A two-electron InN quantum dot in a magnetic field

Two electrons move in a continuous plane with ħω₀ = 0.5 meV of parabolic confinement and a perpendicular field of 0.07 T. InN is modelled by one band with m* = 0.07, dielectric constant 15 and |g*| = 1.7, taking 1 hartree = 27211.4 meV and μ_B = 0.057884 meV/T as exact. Is the ground state a singlet or a triplet?

Bounds on ε, on energies and on the fields at which levels change order are rounded outwards (lower ones down, upper ones up). Percentages come from the printed bounds.

In meV, ½ħω_c = 0.057884 × 0.07/0.07 = 0.057884, ħω = √(0.5² + 0.057884²) = 0.50334, and the effective hartree is 27211.4 × 0.07/15² = 8.4658. So the relative motion is p² + r²/4 + λ/r with λ = √(8.4658/0.50334) = 4.1011. If λ/r raises its lowest level of angular momentum m by ε, the energy is 0.50334(2 + m + ε) − 0.057884m, less 1.7 × 0.057884 × 0.07 = 0.006888 for the triplets of odd m. Only m ≥ 0 can win.

In the free state, Bazley gives ε ≥ min(λ/⟨r⟩, 2), and first order ε ≤ λ⟨r⟩/(2m + 1). The tangent 1/r ≥ 3/2a − r²/2a³ leaves an oscillator.
m | ⟨r⟩ | Bazley | a | tangent | first order
0 | √(π/2) | 2.000 | 2.2 | 2.7962 + 1(√0.2297 − 1), so 2.275 | 5.140
1 | (3/2)√(π/2) | 2.000 | 2.5 | 2.4607 + 2(√0.4751 − 1), so 1.839 | 2.570
2 | (15/8)√(π/2) | 1.745 | 2.8 | 2.1970 + 3(√0.6264 − 1), so 1.571 | 1.928

Now let f be that state times n powers of r. Rayleigh–Ritz gives upper bounds, and the inner projection λ/r ≥ λ|g⟩⟨g|r|g⟩⁻¹⟨g|, on the functions g = (free Hamiltonian − energy)f, gives lower ones.
m | at λ = 0 | simple bounds | n = 8
0 | 1.007 | [2.151, 3.594] | [2.46551, 2.46552]
1 | 1.445 | [2.451, 2.739] | [2.53529, 2.53530]
2 | 1.898 | [2.775, 2.869] | [2.78740, 2.78741]
The tangent at a = 3.1 puts m = 3 above 3.035 even with the Zeeman term, and rises by about 0.37 for each further m. So the ground state is the m = 0 singlet, with the m = 1 triplet 0.06977 to 0.06979 meV higher. Of the listed m, the simple bounds would leave m = 0 and 1 open.

The first five m have these energies at other fields, where a higher m may lie lower.
B (T) | ħω | λ | m = 0 | m = 1 | m = 2 | m = 3 | m = 4
0 | √(0.25 + 0²) = 0.5000 | 4.115 | [2.452, 2.453] | [2.585, 2.586] | [2.886, 2.887] | [3.263, 3.264] | [3.679, 3.680]
0.0175 | √(0.25 + 0.01447²) = 0.5002 | 4.114 | [2.453, 2.454] | [2.570, 2.571] | [2.858, 2.859] | [3.219, 3.220] | [3.622, 3.623]
0.035 | √(0.25 + 0.028942²) = 0.50084 | 4.111 | [2.455, 2.456] | [2.557, 2.558] | [2.832, 2.833] | [3.178, 3.179] | [3.568, 3.569]
0.105 | √(0.25 + 0.08683²) = 0.5075 | 4.084 | [2.481, 2.482] | [2.520, 2.521] | [2.750, 2.751] | [3.036, 3.037] | [3.381, 3.382]
0.14 | √(0.25 + 0.11577²) = 0.51323 | 4.061 | [2.503, 2.504] | [2.512, 2.513] | [2.720, 2.721] | [2.979, 2.980] | [3.304, 3.305]
0.21 | √(0.25 + 0.1737²) = 0.5293 | 3.999 | [2.565, 2.566] | [2.515, 2.516] | [2.684, 2.685] | [2.891, 2.892] | [3.180, 3.181]

These selected pairs of levels provably change order:
m | n | between (T) | width/upper end | time
0 and 1 | 2 | not resolved | – | –
0 and 1 | 3 | 0.1484 and 0.1516 | 2.1% | 0.24 s
0 and 1 | 4 | 0.14999 and 0.15000 | 0.0067% | 0.18 s
1 and 3 | 8 | 0.61725 and 0.61726 | 0.0016% | 0.31 s
1 and 2 | 8 | 0.65355 and 0.65356 | 0.0015% | 0.31 s